Two-dimensional H₂⁺ at a bond length of 1 in an elliptical cavity: a lower bound from the local energy, built term by term

An electron moves in the xz plane around two fixed nuclei on the z axis: A, of charge 1, at z = −0.5, and B, of charge 1, at z = 0.5. Its distances are a from A and b from B. A hard wall confines it to a + b ≤ 3. E is the ground-state energy. In atomic units, without the constant Coulomb energy between A and B,
  H = −∇²/2 + V, with V = −1/a − 1/b.
A large variational calculation gives E ≈ −3.41154 (computed). The task is to prove a lower bound without a basis set.

Use the elliptic coordinates λ = a + b and μ = a − b, and let p = λ² − μ², so that 1 ≤ λ ≤ 3, −1 ≤ μ ≤ 1 and V = −4λ/p. The lowest state is unique and has no nodes, so it is a function of λ and μ that is even in μ. With Δ = ∇²,
  |∇λ|² = 4(λ² − 1)/p, |∇μ|² = 4(1 − μ²)/p, ∇λ·∇μ = 0, Δλ = 4λ/p, Δμ = −4μ/p.

The local energy of φ = exp(−S) is
  W = Hφ/φ = V + ΔS/2 − |∇S|²/2.
For any state ψ of this form, integration by parts gives ⟨ψ|H − W|ψ⟩ = ∫|∇ψ − ψ∇φ/φ|²/2 ≥ 0, so E ≥ inf W (Barta's inequality). Here S must be finite inside the region. It may have cusps, but no kink across a line, which would add a delta function to W. W is concave in the coefficients of S, so optimizing them is a convex problem with one constraint for each configuration, and only a few constraints are active. Adding a multiple of f to S changes W at the rate Δf/2 − ∇S·∇f. It can raise the best bound by at most its coefficient times the sum of these rates, weighted by the active constraints' Lagrange multipliers. Limits are for ε → 0⁺. Where W diverges, the constraint is that its leading coefficient is not negative, and the rates are those of that coefficient. The rates use the printed coefficients. Multipliers and optimized values are only computed. The multipliers add up to 1, apart from those where W diverges, and negligible ones are left out. “Proved” means that W ≥ the bound, with its denominators cleared, was verified rigorously for all configurations by Bernstein subdivision. Proved bounds are rounded down, and the gaps and their percentages come from the bounds and E as printed.

Start with S = αλ + β ln(3 − λ), for which
  W = 2(α − 2)λ/p − 2βλ/(p(3 − λ)) − 2β(λ² − 1)/(p(3 − λ)²) − 2(α − β/(3 − λ))²(λ² − 1)/p.
With β = 0 and α = 2, E ≥ −8 is proved, which leaves a gap of 4.6 to the computed E.
At the optimum, the active constraints are:
  (1) λ = 1.5, μ = 1 (on the axis, 0.25 from B): W = −2α² + 8αβ/3 − 8β²/9 + 2.4α − 112β/45 − 4.8, multiplier 1
  (2) λ = 1 + ε, μ = 1 (at B): εW → α − β/2 − 2, multiplier 5.6
  (3) λ = 3 − ε, μ = 0 (at the wall, in the midplane): ε²W → −16β²/9 − 16β/9, multiplier 0.025

Each new term comes from a scan of simple ones, with constants sized from the variational wave function. Every candidate in turn is added, with all the coefficients roughly optimized, and one is picked by how much of the gap it closes, with a penalty for a long Δf. The other candidates shown are sampled afterwards, favouring those that gain, but leaving out any that beat it or nearly tie. Pairs of the candidates shown are tried too, though some may be skipped. A pair is kept only if it looks clearly better than those tried that include the term picked and have no tiny coefficient. The search also tries dropping a term that it added earlier, or changing any constant in it. These tries are reported only when they are adopted.

Round 1. About 35 candidates are tried for a term γf, including these:
  f = ln(1 + μ²), Δf = (8(1 − 2μ²)/(1 + μ²) + 16(μ⁴ − μ²)/(1 + μ²)²)/p.
  f = μ², Δf = 8(1 − 2μ²)/p.
  f = λ⁴, Δf = 16(4λ⁴ − 3λ²)/p.
  f = ln(2 + λ² − μ²), Δf = (16(λ² − μ² − λ⁴ + μ⁴)/(2 + λ² − μ²)² − 16(1 − λ² − μ²)/(2 + λ² − μ²))/p.
With all the coefficients optimized again:
  f | rates at (1), (2), (3) | weighted sum | best γ | bound
  ln(1 + μ²) | −1.6, −1, 0 | −7.2 | −0.67 | −4.0
  μ² | −3.2, −2, 0 | −14 | −0.41 | −3.7
  λ⁴ | −21.6, 4, 0 | 0.8 | no gain (meaning under about 1% of what is left to gain)
  ln(2 + λ² − μ²) | −4.7, 2, 0 | 6.5 | 0.85 | −4.4
Keep μ², so that S = αλ + β ln(3 − λ) + γμ².
With γ = −0.4, β = −0.3 and α = 1.11, E ≥ −3.7 is proved, which leaves a gap of 0.29.
At the optimum, the active constraints are:
  (1) λ = 1.07, μ = 0.82 (0.13 from B): multiplier 0.58
  (2) λ = 2.133, μ = 0.82 (0.66 from B): multiplier 0.42

Round 2. About 30 candidates are tried for a term δf, including these:
  f = ln(2 + μ) + ln(2 − μ), Δf = 8(7μ² − 4)/((λ² − μ²)(μ² − 4)²).
  f = μ⁴, Δf = 16(3μ² − 4μ⁴)/p.
  f = 1/λ, Δf = 4(1/λ − 2/λ³)/p.
  f = μ²/(0.5 + λ), Δf = (8(1 − 2μ²)/(0.5 + λ) − 4λμ²/(0.5 + λ)² + 8μ²(λ² − 1)/(0.5 + λ)³)/p.
With all the coefficients optimized again:
  f | rates at (1), (2) | weighted sum | best δ | bound
  ln(2 + μ) + ln(2 − μ) | −0.36, −0.043 | −0.23 | −0.93 | −3.532
  μ⁴ | 7.5, 0.92 | 4.7 | 0.042 | −3.511
  1/λ | −1.6, 1.3 | −0.38 | −0.019 | −3.682
  μ²/(0.5 + λ) | −0.56, 0.55 | −0.094 | −0.054 | −3.682
Keep μ⁴, so that S = αλ + β ln(3 − λ) + γμ² + δμ⁴.
With δ = 0.04, γ = −0.4673, β = −0.32 and α = 1.067, E ≥ −3.515 is proved, which leaves a gap of 0.10.
At the optimum, the active constraints are:
  (1) λ = 1.067, μ = 0.59 (0.24 from B): multiplier 0.49
  (2) λ = 2.13, μ = 0.6 (0.77 from B): multiplier 0.43
  (3) λ = 1.07, μ = 1 (on the axis, 0.035 from B): multiplier 0.08
Constraint (3) lies on μ = 1, where
  W = −2βλ/((3 − λ)(λ² − 1)) − 2β/(3 − λ)² − 4(γ + 2δ)/(λ² − 1) + 2(α − 2)λ/(λ² − 1) − 2(α − β/(3 − λ))².

Round 3. About 25 candidates are tried for a term ηf, including these:
  f = λ², Δf = 8(2λ² − 1)/p.
  f = ln(0.5 + μ²), Δf = (8(1 − 2μ²)/(0.5 + μ²) + 16(μ⁴ − μ²)/(0.5 + μ²)²)/p.
  f = ln(0.5 + λ² − μ²), Δf = (16(λ² − μ² − λ⁴ + μ⁴)/(0.5 + λ² − μ²)² − 16(1 − λ² − μ²)/(0.5 + λ² − μ²))/p.
  f = λ³, Δf = 12(3λ³ − 2λ)/p.
  f = μ⁶, Δf = 24(5μ⁴ − 6μ⁶)/p.
  f = ln(5 + λ² − μ²), Δf = (16(λ² − μ² − λ⁴ + μ⁴)/(5 + λ² − μ²)² − 16(1 − λ² − μ²)/(5 + λ² − μ²))/p.
With all the coefficients optimized again:
  f | rates at (1), (2), (3) | weighted sum | best η | bound
  λ² | 4.6, −13, 25 | −1.3 | −0.050 | −3.477
  ln(0.5 + μ²) | 1.0, 0.17, −18 | −0.88 | −0.022 | −3.496
  ln(0.5 + λ² − μ²) | −1.5, −4.3, 60 | 2.2 | no gain
  λ³ | 8.5, −31, 47 | −5.4 | −0.020 | −3.445
  μ⁶ | 6.1, 1.2, −83 | −3.1 | −0.0083 | −3.492
  ln(5 + λ² − μ²) | 0.0675, −1.86, 9.89 | 0.024 | no gain
Keep λ³, so that S = αλ + β ln(3 − λ) + γμ² + δμ⁴ + ηλ³.
With η = −0.02, δ = 0.04, γ = −0.461, β = −0.95 and α = 0.827, E ≥ −3.447 is proved, which leaves a gap of 0.035.
At the optimum, the active constraints are:
  (1) λ = 1.168, μ = 0.59 (0.29 from B): multiplier 0.74
  (2) λ = 1.17, μ = 1 (on the axis, 0.085 from B): multiplier 0.18
  (3) λ = 2.46, μ = 1 (on the axis, 0.73 from B): multiplier 0.06
  (4) λ = 2.5, μ = 0.6 (0.95 from B): multiplier 0.02

Round 4. About 20 candidates are tried for a term ζf, including these:
  f = μ²/(1 + μ²), Δf = (8(1 − 2μ²)/(1 + μ²) + 8(6μ⁴ − 5μ²)/(1 + μ²)² + 32(μ⁴ − μ⁶)/(1 + μ²)³)/p.
  f = ln(1.5 − μ²), Δf = (8(2μ² − 1)/(1.5 − μ²) + 16(μ⁴ − μ²)/(1.5 − μ²)²)/p.
  f = 1/λ², Δf = 8(2/λ² − 3/λ⁴)/p.
  f = μ⁶.
  f = ln(λ² + μ²), Δf = 16/(λ² + μ²)².
  f = ln(λ), Δf = 4/(λ²p).
With all the coefficients optimized again:
  f | rates at (1), (2), (3), (4) | weighted sum | best ζ | bound
  μ²/(1 + μ²) | 0.051, −2.7, −0.20, 0.00025 | −0.46 | −0.038 | −3.429
  ln(1.5 − μ²) | −3.7, 22, 1.6, −0.64 | 1.3 | 0.013 | −3.434
  1/λ² | 1.7, 4.8, 1.4, 1.2 | 2.2 | 0.0048 | −3.437
  μ⁶ | 4.7, −33, −2.4, 0.86 | −2.6 | −0.0079 | −3.427
  ln(λ² + μ²) | 1.2, −3.6, −6.0, −6.1 | −0.24 | −0.0051 | −3.444
  ln(λ) | −0.11, −0.36, −3.5, −3.3 | −0.42 | −0.030 | −3.435
Keep μ⁶, so that S = αλ + β ln(3 − λ) + γμ² + δμ⁴ + ηλ³ + ζμ⁶.
With ζ = −0.008, η = −0.02, δ = 0.0564, γ = −0.4723, β = −0.955 and α = 0.82, E ≥ −3.4275 is proved, which leaves a gap of 0.016.
At the optimum, the active constraints are:
  (1) λ = 1.171, μ = 0.44 (0.37 from B): multiplier 0.59
  (2) λ = 1.167, μ = 0.94 (0.11 from B): multiplier 0.34
  (3) λ = 2.459, μ = 0.94 (0.76 from B): multiplier 0.05
  (4) λ = 2.5, μ = 0.4 (1.1 from B): multiplier 0.02

Round 5. About 16 candidates are tried for a term κf, including these:
  f = ln(5 + λ² − μ²).
  f = ln(λ).
  f = μ²/(0.5 + μ²), Δf = (8(1 − 2μ²)/(0.5 + μ²) + 8(6μ⁴ − 5μ²)/(0.5 + μ²)² + 32(μ⁴ − μ⁶)/(0.5 + μ²)³)/p.
  f = ln(0.2 + μ²), Δf = (8(1 − 2μ²)/(0.2 + μ²) + 16(μ⁴ − μ²)/(0.2 + μ²)²)/p.
With all the coefficients optimized again:
  f | rates at (1), (2), (3), (4) | weighted sum | best κ | bound
  ln(5 + λ² − μ²) | −0.25, 1.6, −3.8, −3.4 | 0.14 | 0.056 | −3.4230
  ln(λ) | −0.12, −0.20, −3.5, −3.2 | −0.38 | −0.029 | −3.4169
  μ²/(0.5 + μ²) | −0.020, −2.0, −0.18, 0.083 | −0.70 | −0.0024 | −3.4255
  ln(0.2 + μ²) | 0.87, −6.1, −0.57, 0.32 | −1.6 | −0.00085 | −3.4257
Keep ln(λ), so that S = αλ + β ln(3 − λ) + γμ² + δμ⁴ + ηλ³ + ζμ⁶ + κ ln(λ).
With κ = −0.03, ζ = −0.008, η = −0.0226, δ = 0.056, γ = −0.47076, β = −0.9829 and α = 0.84244, E ≥ −3.417 is proved, which leaves a gap of 0.0055.

In all, S = 0.84244λ − 0.9829 ln(3 − λ) − 0.47076μ² + 0.056μ⁴ − 0.0226λ³ − 0.008μ⁶ − 0.03 ln(λ)
gives E ≥ −3.417. The gap is 0.12% of the first one. Optimized, all the terms give −3.4169, and leaving out one that was added earlier would give:
  without μ²: −4.09
  without μ⁴: −3.485
  without λ³: −3.483
  without μ⁶: −3.435